Ising model on the honeycomb lattice, with J₁, J₂, J₄ and h

The infinite honeycomb lattice consists of the integer points (x, y) with x − y not divisible by 3, with metric R² = x² + xy + y². Each site has a spin σ = ±1, and H = Σ J σᵢσⱼ − Σ h σᵢ, counting each pair once, with couplings labelled by symmetry class.

class | R² | example | pairs per site
1 | 1 | (1,0) to (0,1) | 3/2
2 | 3 | (2,0) to (0,1) | 3
4 | 7 | (−2,0) to (0,1) | 3

Bound the ground-state energy per site, E₀, for (J₁, J₂, J₄, h) = (−6, 1, 1, 1), (−4, 1, 1, 1), (4, 1, −1, 1), (6, 1, −1, 1) and (4, 1, −1, 14).

With spatial averages M = ⟨σ⟩ and C = ⟨σᵢσⱼ⟩, the energy per site is E = (3/2)J₁C₁ + 3J₂C₂ + 3J₄C₄ − hM. An inequality that holds in every state of a small cluster can be averaged over all the cluster's symmetry images. That makes it a linear constraint on these moments in any configuration, periodic or not. Below, a, b, c, … are the values on a cluster's sites, in order, and brackets give the classes of their pairs. Each step adds a constraint that the last optimum violates, and minimizes E again. The steps were picked from a wider search, with the final certificate known.

For (−6, 1, 1, 1), E = −M − 9C₁ + 3C₂ + 3C₄. Term by term, E ≥ −16 at the moments (M, C₁, C₂, C₄) = (1, 1, −1, −1).
On the pair a (−2,0), b (0,1) [in class 4], L₁ = ⟨(1−a)(1−b)⟩ = 1 − 2M + C₄ ≥ 0. It was −2 at the last optimum; now linear programming gives E ≥ −15 at (0, 1, −1, −1).
On the triangle a (1,0), b (2,0), c (0,1) [ab, ac in class 1; bc in 2], ⟨(b+c−a)²⟩ = 3 − 4C₁ + 2C₂ ≥ 1, as the sum is odd, so L₂ = 1 − 2C₁ + C₂ ≥ 0. It was −2; now E ≥ −9 at (0, 1, 1, −1).
On (0,−1), (1,0), (2,0) [bc in 1; ab in 2; ac in 4], (a−b+c)² ≥ 1 gives L₃ = 1 − C₁ − C₂ + C₄ ≥ 0. It was −2; now E ≥ −7 at (0, 1/3, −1/3, −1).
On (1,0), (3,1), (0,2) [ac in 2; ab, bc in 4], (a+b+c)² ≥ 1 gives L₄ = 1 + C₂ + 2C₄ ≥ 0. It was −4/3; now E ≥ −25/4 at (1/4, 1/2, 0, −1/2).
On a (0,−1), b (1,−1), c (−1,0), d (1,0), e (2,0), f (−1,1), g (0,1), k (0,2), add these lines, whose means follow the arrows:
  −2(bd + de + fg + gk) − 4(ab + ac + cf) → −20C₁
  5(af + bc) − (bg + df) − 2(dk + eg) → 4C₂
  4(ae + bk + ck + ef) → 16C₄
  4ek − (ag + cd) − 2bf → 0, in a further class 3, with R² = 4
Over 2⁸ states the least sum is −16, so L₅ = 4 − 5C₁ + C₂ + 4C₄ ≥ 0. It was −1/2; now E ≥ −6 at (1/3, 5/9, 1/9, −1/3).
The certificate is E + 6 = (1/2)L₁ + 3L₂ + (1/2)L₃ + (1/2)L₅, in which no term is negative. From above, a search of periodic cells suggests σ = −1 only at (0,−1), (1,−1), (−1,0), (1,0), (−1,1), (0,1), with periods (3,3), (−3,6) (18-site 3×3 cell). Per cell 6 of 27, 24 of 54 and 36 of 54 pairs are antiparallel, which matches the optimum, so E₀ = −6.
Relative to the ordering energy (a uniformly random configuration’s energy minus this one’s), 6, the gap went 167%, 150%, 50%, 17%, 4.2%, 0, and dropping one constraint reopens it to 11% (L₁), 88% (L₂), 8.3% (L₃) or 4.2% (L₅). For general couplings the multipliers are h/2 on L₁, (2h − 5J₁ − 2J₂ − 12J₄)/6 on L₂, (h − 4J₁ − 16J₂ − 6J₄)/6 on L₃ and (J₁ + 4J₂ + 6J₄ − h)/6 on L₅. Varying h alone, the proof holds for 0 ≤ h ≤ 4. Above 4 the structure is beaten by σ = +1 everywhere, with moments (1, 1, 1, 1).

For (−4, 1, 1, 1), E = −M − 6C₁ + 3C₂ + 3C₄. With L₁ to L₅, E ≥ −32/7 at (2/7, 3/7, −1/7, −3/7).
On the centred triangle a (1,−1), b (1,0), c (2,0), d (0,1) [ab, bc, bd in 1; ac, ad, cd in 2], ⟨(a−b+c+d−1)²⟩ = 5 − 4M − 6C₁ + 6C₂ ≥ 1, so L₆ = 2 − 2M − 3C₁ + 3C₂ ≥ 0. It was −2/7; now E ≥ −31/7 at (1/7, 3/7, −1/7, −3/7).
The certificate is E + 31/7 = (9/14)L₂ + (3/14)L₄ + (9/14)L₅ + (1/2)L₆. Take σ = −1 only where 4x − y ≡ 1, 2, 5, 7, 10, 11 mod 21 (14-site √7×√7 cell). Per cell 6 of 21, 24 of 42 and 30 of 42 pairs are antiparallel, which matches the optimum, so E₀ = −31/7.
Relative to the ordering energy, 31/7, the gap went 3.2%, 0, and dropping one constraint reopens it to 13% (L₂), 7.3% (L₄), 7.3% (L₅) or 3.2% (L₆). For general couplings the multipliers are (30J₂ − 3J₁ − 15J₄ − 18h)/14 on L₂, (6J₁ + 24J₂ + 9J₄ − 6h)/14 on L₄, (6J₄ + 3h − 3J₁ − 12J₂)/14 on L₅ and h/2 on L₆. Varying J₄ alone, the proof holds for 2/3 ≤ J₄ ≤ 8/5. Below 2/3 the structure is beaten by σ = −1 only at (0,−1), (1,−1), (−1,0), (1,0), (−1,1), (0,1), with periods (3,3), (−3,6) (18-site 3×3 cell), with moments (1/3, 5/9, 1/9, −1/3).

For (4, 1, −1, 1), E = −M + 6C₁ + 3C₂ − 3C₄. With L₁ to L₆, E ≥ −13 at (1, −1, −1, 1).
On (1,0), (0,1) [in class 1], L₇ = ⟨(1−a)(1−b)⟩ = 1 − 2M + C₁ ≥ 0. It was −2; now E ≥ −12 at (0, −1, −1, 1).
On the sites of L₂, (a+b+c)² ≥ 1 gives L₈ = 1 + 2C₁ + C₂ ≥ 0. It was −2; now E ≥ −32/5 at (2/5, −1/5, −3/5, 1).
On the sites of L₄, (a−b+c)² ≥ 1 gives L₉ = 1 + C₂ − 2C₄ ≥ 0. It was −8/5; now E ≥ −6 at (0, −1, 1, 1).
On the sites of L₃, (b+c−a)² ≥ 1 gives L₁₀ = 1 + C₁ − C₂ − C₄ ≥ 0. It was −2; now E ≥ −19/4 at (1/4, −1/2, 0, 1/2).
On the sites of L₆, ⟨(a+b+c+d−1)²⟩ = 5 − 8M + 6C₁ + 6C₂ ≥ 1, so L₁₁ = 2 − 4M + 3C₁ + 3C₂ ≥ 0. It was −1/2; now E ≥ −37/8 at (1/8, −1/2, 0, 1/2).
On the sites of L₅, add:
  4(ab + ac + cf) + 2(bd + de + fg + gk) → 20C₁
  5(af + bc) − (bg + df) − 2(dk + eg) → 4C₂
  −4(ae + bk + ck + ef) → −16C₄
  2bf + ag + cd − 4ek → 0, in class 3
Over 2⁸ states the least sum is −16, so L₁₂ = 4 + 5C₁ + C₂ − 4C₄ ≥ 0. It was −1/2; now E ≥ −61/14 at (1/14, −3/7, −1/7, 3/7).
On the sites of L₅, add:
  −4(a + b + c + d + f + g) → −24M
  7(bd + fg) + 4(ab + ac + cf + dg) + 3(de + gk) → 36C₁
  6(be + fk) + 4(ad + af + bc + cg) + bg + df − 3(dk + eg) → 24C₂
  −6(bk + ef) → −12C₄
  4(ag + cd) − 2bf − 6ek → 0, in class 3
Over 2⁸ states the least sum is −24, so L₁₃ = 2 − 2M + 3C₁ + 2C₂ − C₄ ≥ 0. It was −1/7; now E ≥ −30/7 at (0, −3/7, −1/7, 3/7).
The certificate is E + 30/7 = (33/28)L₈ + (11/28)L₉ + (3/7)L₁₂ + (1/2)L₁₃. Take σ = −1 only where 4x − y ≡ 1, 2, 8, 10, 13, 16, 20 mod 21 (14-site √7×√7 cell). Per cell 15 of 21, 24 of 42 and 12 of 42 pairs are antiparallel, which matches the optimum, so E₀ = −30/7.
Relative to the ordering energy, 30/7, the gap went 203%, 180%, 49%, 40%, 11%, 7.9%, 1.7%, 0, and dropping one constraint reopens it to 33% (L₈), 13% (L₉), 5.0% (L₁₂) or 1.7% (L₁₃). As C₁ = −3/7 + (1/7)L₈ − (2/7)L₉ + (1/7)L₁₂, any configuration within ε of E₀ has −3/7 − (8/11)ε ≤ C₁ ≤ −3/7 + (1/3)ε.

For (6, 1, −1, 1), E = −M + 9C₁ + 3C₂ − 3C₄. With L₁ to L₁₃, E ≥ −52/9 at (1/9, −5/9, 1/9, 1/3).
On the sites of L₅, add:
  −2(a + b + c + d + f + g) → −12M
  8ac + 6(ab + cf) + 5(bd + de + fg + gk) + 2dg → 42C₁
  8(af + bc) + 2(be + fk) − (bg + df) − 3(dk + eg) → 12C₂
  −6(ae + bk + ck + ef) → −24C₄
  2(ag + bf + cd) − 6ek → 0, in class 3
Over 2⁸ states the least sum is −30, so L₁₄ = 5 − 2M + 7C₁ + 2C₂ − 4C₄ ≥ 0. It was −2/9; now E ≥ −17/3 at (0, −5/9, 1/9, 1/3).
The certificate is E + 17/3 = (13/6)L₈ + (1/3)L₁₀ + (1/6)L₁₂ + (1/2)L₁₄. Take σ = −1 only at (0,−1), (2,0), (−1,1), (0,1), (1,2), (1,3), with periods (3,−3), (3,3) (12-site cell). Per cell 14 of 18, 16 of 36 and 12 of 36 pairs are antiparallel, which matches the optimum, so E₀ = −17/3.
Relative to the ordering energy, 17/3, the gap went 2.0%, 0, and dropping one constraint reopens it to 47% (L₈), 5.9% (L₁₀), 1.5% (L₁₂) or 2.0% (L₁₄). The simpler choice of σ = −1 only where 4x − y ≡ 1, 2, 4, 11 mod 12 (8-site cell) has moments (0, −1/3, −1/3, 1/3), so the certificate's nonzero terms are L₁₀ = 2/3, L₁₂ = 2/3 and L₁₄ = 2/3, and it lies (1/3)·(2/3) + (1/6)·(2/3) + (1/2)·(2/3) = 2/3 above the lower bound.

For (4, 1, −1, 14), E = −14M + 6C₁ + 3C₂ − 3C₄. With L₁ to L₁₄, E ≥ −44/5 at (3/5, 1/5, −1/15, 7/15).
On (2,0), (0,1) [in class 2], L₁₅ = ⟨(1−a)(1−b)⟩ = 1 − 2M + C₂ ≥ 0. It was −4/15; now E ≥ −17/2 at (1/2, 0, 0, 1/2).
On a (0,−1), b (1,−1), c (−1,0), d (1,0), e (2,0), f (−1,1), g (0,1), k (2,1), l (0,2), m (1,2), add:
  −3(b + e + f + l) − 6(a + c + d + g + k + m) → −48M
  4(ac + km) + 2dg + ab + bd + cf + de + ek + fg + gl + lm → 18C₁
  4(af + bc + em + kl) + 3(be + fl) + ad + bg + cg + df + dk + dl + eg + gm → 30C₂
  −3(ae + bk + cl + fm) − 6(bl + ef) → −24C₄
  ag + cd + dm + gk − 2(bf + el) → 0, in class 3
Over 2¹⁰ states the least sum is −32, so L₁₆ = 16 − 24M + 9C₁ + 15C₂ − 12C₄ ≥ 0. It was −2; now E ≥ −25/3 at (2/3, 1/3, 1/3, 2/3).
The certificate is E + 25/3 = (21/4)L₇ + L₉ + (3/4)L₁₅ + (1/12)L₁₆. Take σ = −1 only where 4x − y ≡ 1, 8 mod 18 (12-site cell). Per cell 6 of 18, 12 of 36 and 6 of 36 pairs are antiparallel, which matches the optimum, so E₀ = −25/3.
Relative to the ordering energy, 25/3, the gap went 5.6%, 2.0%, 0, and dropping one constraint reopens it to 26% (L₇), 4.0% (L₉), 1.3% (L₁₅) or 2.0% (L₁₆). The simpler choice of σ = −1 only where x − y ≡ 1, 5 mod 9 (6-site cell) has moments (1/3, −1/3, 1/9, 5/9), so the certificate's nonzero term is L₁₅ = 4/9, and it lies (3/4)·(4/9) = 1/3 above the lower bound.

The searches whose results were kept took 1 s.